The transverse-field Ising model on a triangulated polyhedron with 14 vertices, at Γ = 1

With Pauli matrices on 14 sites, H = C − Γ Σ Xᵢ and C = Σ J ZᵢZⱼ over 36 bonds:
J = −1 on the path 1–2–…–14, 1–4, 1–5, 2–4, 2–5, 2–6, 2–7, 3–7, 4–7, 4–8, 5–8, 5–9, 6–9, 6–11, 6–12, 7–12, 8–12, 8–14, 9–11, 9–14, 10–14, 11–13, 11–14, 12–14
Bound the lowest energy E₀.

Bounds are rounded outwards (lower ones down, upper ones up), and the values g(b) are rounded down before they are summed. Errors come from the printed bounds.

C is least, −36, in 2 configurations, such as all up. So −36 − 14×1 = −50 ≤ E₀ ≤ −36. Give each site half of its bonds' energy, of size at most ½Σ|J|. Xᵢ anticommutes with that, so E₀ ≥ −4×√(1² + 1.5²) − 10×√(1² + 3²) ≥ −38.834.

No off-diagonal element is positive, so E₀ ≥ min Hψ/ψ over configurations, for any ψ > 0 (Barta). Take ψ = r^(C/2) with r = 0.674. If flipping site i raises C by 2bᵢ, then Hψ/ψ = Σ g(bᵢ) with g(b) = −b/2 − 0.674ᵇ, which is at least −3.094 at b = 6, −2.207 at 4, −1.807 at 3, −1.455 at 2, −1.174 at 1, −1 at 0, −0.984 at −1, −1.202 at −2, −1.767 at −3, −2.846 at −4, −7.667 at −6. The worst configuration at 7 of the 21 values of C:
C | configurations | down spins of the worst | Hψ/ψ
−36 | 2 | {} | 10g(6) + 4g(3) ≥ −38.168
−30 | 8 | {1} | 7g(6) + 3g(4) + 3g(3) + g(−3) ≥ −35.467
−24 | 32 | {2} | 5g(6) + 4g(4) + 2g(3) + 2g(1) + g(−6) ≥ −37.927
−14 | 168 | {2,3,5} | 3g(6) + 2g(4) + 2g(3) + 2g(2) + g(0) + 2g(−1) + g(−2) + g(−4) ≥ −27.236
−8 | 712 | {1,3,4,6} | g(6) + 4g(4) + 2g(3) + 2g(0) + 2g(−1) + 2g(−2) + g(−6) ≥ −29.575
0 | 2136 | {5,7,11} | g(4) + 5g(2) + 4g(1) + g(0) + 3g(−6) ≥ −38.179
12 | 104 | {1,3,6,8,10,13} | 8g(0) + 4g(−3) + 2g(−6) ≥ −30.402
The other 14 values of C give at least −37.821, so Barta's bound is E₀ ≥ −38.179.

The eigenvector certifies −37.49358 ≤ E₀ ≤ −37.49357. It has mean X ≈ 0.21, and weight ≈ 0.84 on the 2 minima of C. Optimized Barta and Rayleigh bounds, with sizes counted after symmetry, and errors from that upper end relative to the 1.49357 that it gains below −36:
  log ψ ∝ C (1 parameter): −38.163 (45%) and −37.199 (20%)
  a weight per bond (7 parameters): −37.728 (16%) and −37.288 (14%)
  + ZᵢZⱼ at distance 2 (17 parameters): −37.584 (6.1%) and −37.451 (2.9%)
  + all ZᵢZⱼ (22 parameters): −37.565 (4.8%) and −37.465 (1.9%)
  + any function of each bᵢ (35 parameters, 0.7 s): −37.49427 (0.047%) and −37.49276 (0.054%)
Minimizing ⟨H⟩ subject only to ⟨O†O⟩ ≥ 0 needs no enumeration. It gives −37.644 (10%; 70 moments) with O spanned by 1 and single Paulis, −37.644 (10%; 203 moments, 0.1 s) with bond ZZ too and −37.4951 (0.10%; 1663 moments, 5 s) with all bond strings.

The two simple lower bounds at other fields, each retuned:
Γ | anticommutation ≥ | r | Barta ≥ | E₀ ≤
0.25 | −36.19 | 0.53 | −36.21 | −36.09
3 | −55.85 | 0.8283 | −52.52 | −49.26
10 | −144.86 | 0.9478 | −142.57 | −141.03